The hyperfine ground state of a quantum dot with 103 nuclei

A spin 1/2, S₁, has H = Σ A S₁·I (model values, MHz) with 1 × ²⁷Al (I = 5/2, A = 50), 6 × ¹¹⁵In (I = 9/2, A = 30), 24 × ⁷⁵As (I = 3/2, A = 12), 24 × ⁷¹Ga (I = 3/2, A = 4), 24 × ⁷⁵As (I = 3/2, A = 3) and 24 × ¹¹⁵In (I = 9/2, A = 1). Bound the lowest energy E₀.

Bounds are rounded outwards (lower ones down, upper ones up), term by term in the sums for δ and for the coupled state. Errors come from the printed bounds.

E₀ is at least the sum of the minima of H's parts, and for spins a ≤ b a dot product lies between −a(b+1) and ab. Nucleus by nucleus, E₀ ≥ −50×(1/2)×(5/2 + 1) − 6×30×(1/2)×(9/2 + 1) − 24×12×(1/2)×(3/2 + 1) − 24×4×(1/2)×(3/2 + 1) − 24×3×(1/2)×(3/2 + 1) − 24×1×(1/2)×(9/2 + 1) = −1218.5.

Call the groups' total spins S₂ to S₇. A star of bonds has no sign problem, so by Perron–Frobenius the ground state has each at its largest size, K = 5/2 for S₂, 6×9/2 = 27 for S₃, 24×3/2 = 36 for S₄, 24×3/2 = 36 for S₅, 24×3/2 = 36 for S₆ and 24×9/2 = 108 for S₇. Lieb–Mattis gives its total spin, S = |5/2 + 27 + 36 + 36 + 36 + 108 − 1/2| = 245. The collinear state gives E₀ ≤ −(1/2)×(50×5/2 + 30×27 + 12×36 + 4×36 + 3×36 + 1×108) = −863.5, and group by group E₀ ≥ −50×(1/2)×(5/2 + 1) − 30×(1/2)×(27 + 1) − 12×(1/2)×(36 + 1) − 4×(1/2)×(36 + 1) − 3×(1/2)×(36 + 1) − 1×(1/2)×(108 + 1) = −913.5.

Slice the couplings into nested layers, each with one coupling to a sum of spins S(…):
  20 S₁·S₂ ≥ −20×(1/2)×(5/2 + 1) = −35
  18 S₁·S(2,3) ≥ −18×(1/2)×(59/2 + 1) = −274.5
  8 S₁·S(2,3,4) ≥ −8×(1/2)×(131/2 + 1) = −266
  S₁·S(2,3,4,5) ≥ −1×(1/2)×(203/2 + 1) = −51.25
  2 S₁·S(2…6) ≥ −2×(1/2)×(275/2 + 1) = −138.5
  S₁·S(2…7) ≥ −1×(1/2)×(491/2 + 1) = −123.25
So E₀ ≥ −888.5.

For spin 1/2 and A > 0 the ground state has every group up and the central spin down, mixed with single flip-flops. Its energy is −ΣAK/2 − δ, where the secular equation reads δ = Σ A²K/(2ΣAK + 2δ − A). Here 2ΣAK = 3454 and A²K = 50²×5/2 = 6250, 30²×27 = 24300, 12²×36 = 5184, 4²×36 = 576, 3²×36 = 324, 1²×108 = 108. The right side falls with δ, so upper and lower bounds alternate, starting from half the largest A:
  δ ≤ 25 gives δ ≥ 6250/3454 + 24300/3474 + 5184/3492 + 576/3500 + 324/3501 + 108/3503 ≥ 1.8 + 6.99 + 1.48 + 0.16 + 0.09 + 0.03 = 10.55
  δ ≥ 10.55 gives δ ≤ 6250/3425.1 + 24300/3445.1 + 5184/3463.1 + 576/3471.1 + 324/3472.1 + 108/3474.1 ≤ 1.83 + 7.06 + 1.5 + 0.17 + 0.1 + 0.04 = 10.7
  δ ≤ 10.7 gives δ ≥ 6250/3425.4 + 24300/3445.4 + 5184/3463.4 + 576/3471.4 + 324/3472.4 + 108/3474.4 ≥ 1.824 + 7.052 + 1.496 + 0.165 + 0.093 + 0.031 = 10.661
  δ ≥ 10.661 gives δ ≤ 6250/3425.322 + 24300/3445.322 + 5184/3463.322 + 576/3471.322 + 324/3472.322 + 108/3474.322 ≤ 1.825 + 7.054 + 1.497 + 0.166 + 0.094 + 0.032 = 10.668
So E₀ ≥ −(3454/4 + 10.668) = −874.168, and E₀ ≤ −874.161.

From above, couple spins of sizes a and b to c (a ⊗ b → c), step by step. In a coupled state Sᵢ acts as gᵢS(X) (projection theorem), with g = 1 at first. Joining X to Y adds the energy G times the product S(X)·S(Y), where G = Σ A gᵢgⱼ over the bonds between them:
  Align S(2,3,4) to 131/2: g = 5/131 for spin 5/2, 54/131 for spin 27 and 72/131 for spin 36.
  Align S(5,6,7) to 180: g = 1/5 for spin 36 and 3/5 for spin 108.
  S₁ with S(2,3,4), 1/2 ⊗ 131/2 → 65: product (4290 − 0.75 − 4355.75)/2 = −33.25, G = 50×(5/131) + 30×(54/131) + 12×(72/131) = 2734/131, energy < −693.93; g scales by (0.75 − 33.25)/4290 = −1/132 and 133/132.
  S(1,2,3,4) with S(5,6,7), 65 ⊗ 180 → 245: product (60270 − 4290 − 32580)/2 = 11700, G = 4×(−1/132)×(1/5) + 3×(−1/132)×(1/5) + 1×(−1/132)×(3/5) = −1/66, energy −1950/11.
So E₀ ≤ −693.93 − 1950/11 < −871.20, with S = 245.

Diagonalizing 7 states certifies −874.1649 ≤ E₀ ≤ −874.1648 MHz. Measured from the upper end, and relative to the 10.6648 that it gains below the collinear state, the errors are 3229% for nuclei, 369% for groups, 134% for layers, 0.030% for δ's lower bound on E₀ and 28% for the coupled state. At total Sᶻ = 245, ⟨Sᶻ⟩ ≈ −0.494 for S₁, 2.499 for S₂, 26.996 for S₃, 35.999 for S₄, 36.000 for S₅, 36.000 for S₆ and 108.000 for S₇.